Concavity in a coupling for the transverse-field Ising model on a triangle with a tail

The bonds ⟨ij⟩ are 1–2, 1–3, 2–3, 3–4. With Pauli matrices, H = Σ J ZᵢZⱼ − Σ h Xᵢ. Bound the lowest eigenvalue E(h) over the whole range given, and at its midpoint the ground-state mean O of dH/dh, which is −Σ Xᵢ.
  (a) J = 1; 1 ≤ h ≤ 3
  (b) J = −1; 1 ≤ h ≤ 5
  (c) J = 2; 2 ≤ h ≤ 4
  (d) J = −1; 2 ≤ h ≤ 4

Bounds are rounded outwards (lower ones down, upper ones up). Percentages come from the rounded numbers as printed.

(a) No off-diagonal element is positive, so by Perron–Frobenius some ground state is nonnegative and has every symmetry. Up to the site permutation (1 2), and flipping all spins, the amplitudes (with their weights) are ψ₁ on ↑↑↑↑ (2), ψ₂ on ↓↑↑↑ (4), ψ₃ on ↑↑↓↑ (2), ψ₄ on ↑↑↑↓ (2), ψ₅ on ↓↓↑↑ (2), ψ₆ on ↓↑↓↑ (4). The weight w counts the configurations that share an amplitude. H is symmetric for the squared norm Σ wψ², and ⟨H⟩ = Σ wψ(Hψ)/Σ wψ². On the amplitudes, H acts as
  (Hψ)₁ = 4ψ₁ − 2hψ₂ − hψ₃ − hψ₄
  (Hψ)₂ = −hψ₁ − hψ₅ − 2hψ₆
  (Hψ)₃ = −hψ₁ − 2ψ₃ − hψ₅ − 2hψ₆
  (Hψ)₄ = −hψ₁ + 2ψ₄ − hψ₅ − 2hψ₆
  (Hψ)₅ = −2hψ₂ − hψ₃ − hψ₄
  (Hψ)₆ = −2hψ₂ − hψ₃ − hψ₄ − 2ψ₆

For any positive ψ, the lowest level is a weighted average of the entry-by-entry ratios Hψ/ψ, as the overlap of ψ with that nonnegative ground state shows. So the least ratio is a lower bound (Barta). Barta's bound at the two ends:
  at h = 1, ψ = (16, 31, 53, 22, 29, 50) gives Hψ = (−73, −145, −251, −101, −137, −237) and E ≥ −4.74
  at h = 3, ψ = (33, 44, 53, 38, 44, 52) gives Hψ = (−405, −543, −649, −467, −537, −641) and E ≥ −543/44 ≥ −12.35
A minimum of linear functions is concave, so in between E lies above the chord through these bounds: E ≥ −0.935 − 3.805h.

The trial state (4, 6, 8, 5, 6, 8) gives
  E ≤ [128 − 256 + 100 − 512 + (−200 − 624 − 416 − 260 − 300 − 800)h]/(32 + 144 + 128 + 50 + 72 + 256) = (−540 − 2600h)/682,
so −8.545 ≤ E(2) ≤ −8.41. The midpoint's ground state is a trial state at both ends, so E(midpoint ± s) ≤ E(midpoint) ± sO. Thus (−12.35 + 8.41) ≤ O ≤ (−8.41 + 4.74), or −3.940 ≤ O ≤ −3.670. Numerically (uncertified) E(2) ≈ −8.419 and O ≈ −3.825, so the range is 7.1% of |O|.

(b) Now
  (Hψ)₁ = −4ψ₁ − 2hψ₂ − hψ₃ − hψ₄
  (Hψ)₂ = −hψ₁ − hψ₅ − 2hψ₆
  (Hψ)₃ = −hψ₁ + 2ψ₃ − hψ₅ − 2hψ₆
  (Hψ)₄ = −hψ₁ − 2ψ₄ − hψ₅ − 2hψ₆
  (Hψ)₅ = −2hψ₂ − hψ₃ − hψ₄
  (Hψ)₆ = −2hψ₂ − hψ₃ − hψ₄ + 2ψ₆

Barta's bound at the two ends:
  at h = 1, ψ = (49, 15, 11, 24, 13, 9) gives Hψ = (−261, −80, −58, −128, −65, −47) and E ≥ −16/3 ≥ −5.34
  at h = 5, ψ = (42, 34, 31, 38, 34, 31) gives Hψ = (−853, −690, −628, −766, −685, −623) and E ≥ −853/42 ≥ −20.31
The chord gives E ≥ −1.5975 − 3.7425h.

The trial state (12, 8, 7, 10, 8, 7) gives
  E ≤ [−1152 + 196 − 400 + 392 + (−792 − 1088 − 476 − 680 − 528 − 924)h]/(288 + 256 + 98 + 200 + 128 + 196) = (−964 − 4488h)/1166,
so −12.825 ≤ E(3) ≤ −12.37. The ends then give (−20.31 + 12.37)/2 ≤ O ≤ (−12.37 + 5.34)/2, or −3.970 ≤ O ≤ −3.515. Numerically E(3) ≈ −12.377 and O ≈ −3.859, so the range is 12% of |O|.

(c) Now
  (Hψ)₁ = 8ψ₁ − 2hψ₂ − hψ₃ − hψ₄
  (Hψ)₂ = −hψ₁ − hψ₅ − 2hψ₆
  (Hψ)₃ = −hψ₁ − 4ψ₃ − hψ₅ − 2hψ₆
  (Hψ)₄ = −hψ₁ + 4ψ₄ − hψ₅ − 2hψ₆
  (Hψ)₅ = −2hψ₂ − hψ₃ − hψ₄
  (Hψ)₆ = −2hψ₂ − hψ₃ − hψ₄ − 4ψ₆

Barta's bound at the two ends:
  at h = 2, ψ = (16, 31, 53, 22, 29, 50) gives Hψ = (−146, −290, −502, −202, −274, −474) and E ≥ −9.48
  at h = 4, ψ = (28, 42, 55, 34, 41, 54) gives Hψ = (−468, −708, −928, −572, −692, −908) and E ≥ −692/41 ≥ −16.88
The chord gives E ≥ −2.08 − 3.7h.

The trial state (6, 10, 15, 8, 10, 14) gives
  E ≤ [576 − 1800 + 512 − 3136 + (−516 − 1760 − 1320 − 704 − 860 − 2408)h]/(72 + 400 + 450 + 128 + 200 + 784) = (−3848 − 7568h)/2034,
so −13.180 ≤ E(3) ≤ −13.05. The ends then give (−16.88 + 13.05) ≤ O ≤ (−13.05 + 9.48), or −3.830 ≤ O ≤ −3.570. Numerically E(3) ≈ −13.058 and O ≈ −3.722, so the range is 7.0% of |O|.

(d) Now
  (Hψ)₁ = −4ψ₁ − 2hψ₂ − hψ₃ − hψ₄
  (Hψ)₂ = −hψ₁ − hψ₅ − 2hψ₆
  (Hψ)₃ = −hψ₁ + 2ψ₃ − hψ₅ − 2hψ₆
  (Hψ)₄ = −hψ₁ − 2ψ₄ − hψ₅ − 2hψ₆
  (Hψ)₅ = −2hψ₂ − hψ₃ − hψ₄
  (Hψ)₆ = −2hψ₂ − hψ₃ − hψ₄ + 2ψ₆

Barta's bound at the two ends:
  at h = 2, ψ = (48, 27, 22, 35, 26, 21) gives Hψ = (−414, −232, −188, −302, −222, −180) and E ≥ −302/35 ≥ −8.63
  at h = 4, ψ = (46, 35, 32, 40, 35, 31) gives Hψ = (−752, −572, −508, −652, −568, −506) and E ≥ −376/23 ≥ −16.35
The chord gives E ≥ −0.91 − 3.86h.

The trial state (12, 8, 7, 10, 8, 7) gives
  E ≤ [−1152 + 196 − 400 + 392 + (−792 − 1088 − 476 − 680 − 528 − 924)h]/(288 + 256 + 98 + 200 + 128 + 196) = (−964 − 4488h)/1166,
so −12.490 ≤ E(3) ≤ −12.37. The ends then give (−16.35 + 12.37) ≤ O ≤ (−12.37 + 8.63), or −3.980 ≤ O ≤ −3.740. Numerically E(3) ≈ −12.377 and O ≈ −3.859, so the range is 6.2% of |O|.